C₂¹¹⁺ at a bond length of 4, lowest πu state: a moment bootstrap for the energy, and which identities to add

An electron moves around two fixed nuclei on the z axis: A, of charge 6, at z = −2, and B, of charge 6, at z = 2. Its distances are a from A and b from B. E is the lowest level with angular momentum 1 about the z axis. In atomic units, without the constant Coulomb energy between A and B,
  H = −∇²/2 + V, with V = −6/a − 6/b.
A large variational calculation gives E ≈ −5.99521 (computed), and the continuum for this symmetry starts at 0. The task is to prove a lower bound without a basis set.

The configurations are |a − b| ≤ 4 ≤ a + b. Let c = (a² + b² − 16)/(2ab), the cosine of the angle between the directions to A and B. The lowest state is unique and has no nodes beyond those that its symmetry forces, so it is χ times a function of a and b that is symmetric in a and b, where χ = x + iy. As ∇²χ = 0, ∇²(χf) = χΔf, where Δf = ∇²f + 2∇χ·∇f/χ. Then
  |∇a|² = 1, |∇b|² = 1, ∇a·∇b = c, Δa = 4/a, Δb = 4/b.

Let ψ be the lowest state, ⟨X⟩ the mean of X with weight |ψ|², and g = ∇ ln(ψ/χ). For any function f, ⟨f(H − E)⟩ = 0, which after integrating by parts reads
  ⟨f|g|²/2 + f(V − E) − Δf/4⟩ = 0.
For any vector field Y, integrating by parts gives
  ⟨Y·g + div Y/2⟩ = 0,
where div includes the weight |χ|², so that div(h∇v) = ∇h·∇v + hΔv. Here Y and ∇f must stay bounded near the charges, have no jumps, and grow at most like a power, so that no boundary term is left. The bootstrap keeps a few of these identities, forgets that they come from a wave function, and allows any probability distribution of the configuration and of g that satisfies them. The bound is the lowest energy of any allowed distribution. An identity that this distribution already satisfies can't improve it alone. One that it violates may not either, if other distributions tie with it. To prove a bound, add the identities with multipliers, so that f and Y become sums. Completing the square in g gives
  ⟨f(V − E) − Δf/4 + div Y/2 − |Y|²/(2f)⟩ ≤ 0, provided that f ≥ 0.
So if the function in these brackets is nowhere negative with E₀ in place of E, then (E − E₀)⟨f⟩ ≥ 0, and E ≥ E₀. “Proved” means that this was verified rigorously for all configurations by Bernstein subdivision. Proved bounds are rounded down, and the gaps and their percentages come from the bounds and E as printed. Limits are for ε → 0⁺, and a vanishing probability can still add to a mean that is large there. The distributions are rounded, so they meet even the kept identities only to within about 3% of their terms.

Each round scans a list of 16 simple identities for single additions, taking each f with its matching Y. It also looks for groups, by adding all the identities up to some degree and, if they gain, dropping the least useful in turn. It sets aside additions that gain too little, are numerically doubtful, or would bring more than 6 new identities or 17 in all. Of the rest it keeps the one with the largest estimate of ln(old gap/new gap)/(n + 1), even if another has a better bound. Here n is the number of identities added, and the gap is to the computed E. Any other additions shown are picked afterwards, and only if their bounds are worse and don't nearly tie. The tests on the distributions also come afterwards, and play no part in the choice.

Start with (1) and (2):
  (1) f = 1: ⟨|g|²⟩/2 − 6⟨1/a⟩ − 6⟨1/b⟩ − E = 0.
  (2) Y = ∇a + ∇b: ⟨∇a·g⟩ + ⟨∇b·g⟩ + 2⟨1/a⟩ + 2⟨1/b⟩ = 0.
With f = 1 and Y = 3∇a + 3∇b, E ≥ −18 is proved, which leaves a gap of 12 to the computed E.
The allowed distribution with the lowest energy is about this one (computed), which no wave function has:
  probability 1 at a = 5, b = 1 (on the axis, on the side of B), with g = −3∇a − 3∇b
  probability 4.8ε at a = 4 + ε, b = ε (at B), with g = −3∇a − 3∇b

Round 1. Some of the candidate identities, tested on this distribution with E = −18:
  (3) f = a³ + b³: ⟨(a³ + b³)|g|²⟩/2 − 9⟨a⟩/2 − 9⟨b⟩/2 − 6⟨a³/b⟩ − 6⟨a²⟩ − 6⟨b³/a⟩ − 6⟨b²⟩ − E⟨a³ + b³⟩ = 0.
    Here the left side is 2270 − 20 − 5 − 2590 − 150 − 1 − 6 + 2270 ≈ 1770.
  (4) Y = a³∇a + b³∇b: ⟨a³∇a·g⟩ + ⟨b³∇b·g⟩ + 7⟨a²⟩/2 + 7⟨b²⟩/2 = 0.
    Here the left side is −750 − 6 + 88 + 4 ≈ −664.
  (5) Y = a³∇b + b³∇a: ⟨b³∇a·g⟩ + ⟨a³∇b·g⟩ + 2⟨a³/b⟩ + 2⟨b³/a⟩ + 3⟨a²c⟩/2 + 3⟨b²c⟩/2 = 0.
    Here the left side is −6 − 750 + 864 + 0.4 + 38 + 2 ≈ 148.
  (6) f = a + b: ⟨(a + b)|g|²⟩/2 − ⟨1/a⟩ − ⟨1/b⟩ − 12 − 6⟨a/b⟩ − 6⟨b/a⟩ − E⟨a + b⟩ = 0.
    Here the left side is 108 − 0.2 − 6 − 12 − 145 − 1 + 108 ≈ 52.
  (7) Y = a∇b + b∇a: ⟨b∇a·g⟩ + ⟨a∇b·g⟩ + 2⟨a/b⟩ + 2⟨b/a⟩ + ⟨c⟩ = 0.
    Here the left side is −6.0 − 30.0 + 48.4 + 0.4 + 1.0 ≈ 13.8.
  (8) Y = a∇a + b∇b: ⟨a∇a·g⟩ + ⟨b∇b·g⟩ + 5 = 0.
    Here the left side is −30.0 − 6.0 + 5.0 ≈ −31.0.
  (9) f = ab: ⟨ab|g|²⟩/2 − ⟨a/b⟩ − ⟨b/a⟩ − 6⟨a⟩ − 6⟨b⟩ − ⟨c⟩/2 − E⟨ab⟩ = 0.
    Here the left side is 90.0 − 24.2 − 0.2 − 30.0 − 6.0 − 0.5 + 90.0 ≈ 119.1.
  (10) Y = ab∇a + ab∇b: ⟨ab∇a·g⟩ + ⟨ab∇b·g⟩ + ⟨a(5 + c)⟩/2 + ⟨b(5 + c)⟩/2 = 0.
    Here the left side is −30.0 − 30.0 + 15.0 + 3.0 ≈ −42.0.
Adding identities to those kept so far would give (computed):
  (3), (4) and (5): E ≥ −6.09
  (6), (7) and (8): E ≥ −6.33
  (9) and (10): no gain (meaning under about 1% of what is left to gain)
Keep (3), (4) and (5). Leaving one of them out would give, for example (computed):
  (3) and (4) alone: E ≥ −9.55
With f = 1 + 0.1316a³ + 0.1316b³ and Y = (1.65 + 0.04a³ + 0.416b³)∇a + (1.65 + 0.416a³ + 0.04b³)∇b, E ≥ −6.095 is proved, which leaves a gap of 0.10.
The allowed distribution with the lowest energy is about this one (computed), which no wave function has:
  probability 0.89 at a = 3.86, b = 0.79 (on the side of B), with g = −0.48∇a − 2.96∇b
  probability 0.11 at a = 4.96, b = 0.96 (on the axis, on the side of B), with g = −0.4∇a − 3.05∇b
  probability 0.27ε at a = 4 + ε, b = ε (at B), with g = −0.45∇a − 3∇b

Round 2. Some of the candidate identities, tested on this distribution with E = −6.095:
  (6) as above.
    Here the left side is 22.0 − 0.3 − 1.5 − 12.0 − 36.0 − 1.2 + 29.2 ≈ 0.2.
  (8) as above.
    Here the left side is −2.74 − 2.42 + 5.00 ≈ −0.16.
  (11) f = a² + b²: ⟨(a² + b²)|g|²⟩/2 − 5 − 6⟨a²/b⟩ − 6⟨a⟩ − 6⟨b²/a⟩ − 6⟨b⟩ − E⟨a² + b²⟩ = 0.
    Here the left side is 77 − 5 − 144 − 24 − 1.0 − 5 + 101 ≈ −1.
  (12) Y = a²∇a + b²∇b: ⟨a²∇a·g⟩ + ⟨b²∇b·g⟩ + 3⟨a⟩ + 3⟨b⟩ = 0.
    Here the left side is −12.6 − 2.0 + 11.9 + 2.4 ≈ −0.3.
  (7) as above.
    Here the left side is −0.5 − 11.9 + 12.0 + 0.4 + 0.04 ≈ 0.04.
Adding identities to those kept so far would give (computed):
  (6), (8), (11) and (12): E ≥ −6.052
  (6), (7) and (8): E ≥ −6.079
  (7): E ≥ −6.087
Keep (6), (8), (11) and (12). Leaving one of them out would give, for example (computed):
  (6), (8) and (12) alone: E ≥ −6.067
  (6), (8) and (11) alone: E ≥ −6.073
With f = 1 − 0.298a − 0.298b + 0.06a² + 0.06b² + 0.00141a³ + 0.00141b³ and Y = (1.3424 − 0.86a + 0.2a² − 0.014a³ + 0.017b³)∇a + (1.3424 − 0.86b + 0.2b² + 0.017a³ − 0.014b³)∇b, E ≥ −6.054 is proved, which leaves a gap of 0.059.
One more round was tried, but did not end in a better proved bound.

With 9 identities, the gap is 0.49% of the first one, and 0.98% of the binding energy.